The 2pπ level of SiF²²⁺ at R = 0.8 bohr

An electron in ℝ³ has H = −½Δ − 14/r_A − 9/r_B in atomic units, with A and B fixed 0.8 apart. In ξ = (r_A+r_B)/0.8 and η = (r_B−r_A)/0.8, 2pπ has axial angular momentum m = 1, no node in ξ and no node in η. We enclose the 2pπ eigenvalue E.

Bounds are rounded outwards (lower ones down, upper ones up). Gaps and percentages come from the printed numbers, unless stated otherwise.

At R = 0 the level is the 2p state of charge 23, at −529/8. At large R, 2pπ becomes A's n = 2 parabolic state with n₁ = 0, n₂ = 0, at −49/2. The multipole series −49/2 − 9/R + 27/(98R³) estimates −35.21, without proof.

With E = −(25/8)p², 2r_Ar_B(H−E) splits into
X = −∂(ξ²−1)∂ + 1/(ξ²−1) + p²(ξ²−1) − 18.4ξ on ξ > 1 and Y = −∂(1−η²)∂ + 1/(1−η²) + p²(1−η²) − 4η on |η| < 1.
Let α be X's lowest eigenvalue, and β Y's lowest. Both grow with p, and they cancel at the p of 2pπ. So any p and λ with α ≥ λ ≥ −β prove E ≥ −(25/8)p², and the reverse inequalities prove the reverse.

For a lower bound take p = 3.39 and λ = −8.5, and put ν = 18.4/2p = 920/339 and x = 6.78(ξ−1). Expand in Laguerre functions, f = √x e^(−x/2) Σ cₖLₖ⁽¹⁾(x), whose squared norms go as the binomials C(k+1,1). X is the diagonal 13.56(k+1) − ν(ν−1) − 18.4, plus D†D with D = x d/dx + x/2 − 581/339, minus 3.39/(x+13.56). D†D is a sum of squares that link neighbouring k. The last term is −1/4 plus more squares, since f²x/(x+13.56) is the minimum of (f−d)² + xd²/13.56 over a second series d with coefficients dₖ. Dropping the squares that reach k ≥ 2 can only lower X + 8.5. It leaves a diagonal tail ≥ 25.8 and this form, exact in the proof and rounded here:
−1.241c₀² + 24.64c₁² + (1.214c₀ + 2c₁)² + 0.25(c₀ − d₀)² + 0.5(c₁ − d₁)² + 0.03687(d₀ − d₁)².
Gaussian elimination, here and below on the exact form, gives the pivots 0.287 (d₀), 0.264 (c₀), 0.528 (d₁), 6.77 (c₁). Each negative one counts an eigenvalue under λ, and with no negative pivot, α ≥ −8.5.

On series Σ (2l+1)uₗPₗ⁽¹⁾(η) of associated Legendre functions, Y − 8.5 has the form Σ C(l+1,2)[(2l+1)(l²+l−12.5)uₗ² + 4(l+2)(uₗ−uₗ₊₁)² + 11.4921(l+2)(l+3)(uₗ−uₗ₊₂)²/(2l+3)]. Dropping the squares that reach l ≥ 7 leaves a tail ≥ 43.5 and this symmetric 6×6 band matrix:
l | diagonal | to l+1 | to l+2 | pivot
1 | 8.081 | −12 | −27.58 | 8.08
2 | 61.00 | −48 | −98.50 | 43.2
3 | 404.4 | −120 | −229.8 | 127
4 | 1572 | −240 | −438.8 | 527
5 | 3777 | −420 | – | 2072
6 | 8912 | – | – | 7956
With no negative pivot, β ≥ 8.5 and E ≥ −(25/8)(3.39)² ≥ −35.92.

For an upper bound keep every square, but set the coefficients with k ≥ 2 or l ≥ 7 to zero, which can only raise α and β. At p = 3.36, λ = −8.5 and ν = 115/42, X + 8.5 gives
−1.469c₀² + 23.94c₁² + (1.238c₀ + 2c₁)² + 2(0.2381c₁)² + 0.25(c₀ − d₀)² + 0.5(c₁ − d₁)² + 0.03720(d₀ − d₁)² + 0.1116d₁²,
which is about −1.1 at (d₀, c₀, d₁, c₁) = (5, 7, 0, −1), so α < −8.5. Y − 8.5 gives Σ C(l+1,2)[(2l+1)(l²+l−12.5)uₗ² + 4(l+2)(uₗ−uₗ₊₁)² + 11.2896(l+2)(l+3)(uₗ−uₗ₊₂)²/(2l+3)], which is about −437 at (u₁, u₂, u₃, u₄, u₅, u₆) = (100, 36, 13, 3, 1, 0). So β < 8.5 and E < −35.28.

Keeping N Laguerre and L Legendre terms, and tuning p, gives these bounds on E. The spreads are the distances between the two bounds on α, and on β, at the true p.
N | L | α spread | β spread | lower | upper | gap/(−E) | time
0 | 0 | – | – | −93.0 | none | – | 5 ms
2 | 2 | 0.0008 | 9 | −74.9 | −33.0 | 118% | 8 ms
2 | 4 | 0.0008 | 1 | −39.0 | −35.4 | 10% | 8 ms
2 | 6 | 0.0008 | 0.01 | −35.610 | −35.581 | 0.081% | 7 ms
2 | 8 | 0.0008 | 4×10⁻⁵ | −35.5846 | −35.5828 | 0.0051% | 7 ms
3 | 8 | 3×10⁻⁶ | 4×10⁻⁵ | −35.583203 | −35.583114 | 0.00025% | 6 ms
3 | 10 | 3×10⁻⁶ | 5×10⁻⁸ | −35.5831232 | −35.5831171 | 1.7×10⁻⁵% | 7 ms
4 | 10 | 4×10⁻⁸ | 5×10⁻⁸ | −35.58311854 | −35.58311835 | 5.3×10⁻⁷% | 7 ms
The first row, with no squares, solves 4p + 9.2/p − 84.64/p² = 20.65. With long cuts but one whole group of squares omitted, the bound is −70.5 without p²(1−η²) (98% too low), −40.4 without 4(1−η) (14% too low), −38.2 without D†D (7.4% too low) and −35.661 without the differences of the dₖ (0.22% too low). The estimate −35.21 was 1.0% too high.

Uncertified, the eigenfunctions of X and Y for 2pπ have ⟨ξ⟩ = 1.350, ⟨ξ²⟩ = 1.883, ⟨η⟩ = 0.617 and ⟨η²⟩ = 0.464. So ⟨1/r_A⟩ = (5/2)(1.350 + 0.617)/(1.883 − 0.464) = 3.47, ⟨1/r_B⟩ = (5/2)(1.350 − 0.617)/(1.883 − 0.464) = 1.29. Their unrounded values give ⟨−½Δ⟩ = 24.6 and, by the virial theorem, dE/dR = 14.

Stretching SiF²²⁺ in 2pπ, cuts that reach a gap of 0.01% before rounding give:
R | p | N | L | E
0.4 | 1.9 | 2 | 5 | [−45.298, −45.293]
0.8 | 3.4 | 2 | 7 | [−35.587, −35.582]
1.2 | 4.8 | 2 | 9 | [−31.919, −31.916]
2 | 7.6 | 2 | 11 | [−28.978, −28.975]
3 | 11 | 2 | 13 | [−27.494, −27.491]
6 | 22 | 2 | 18 | [−26.000, −25.998]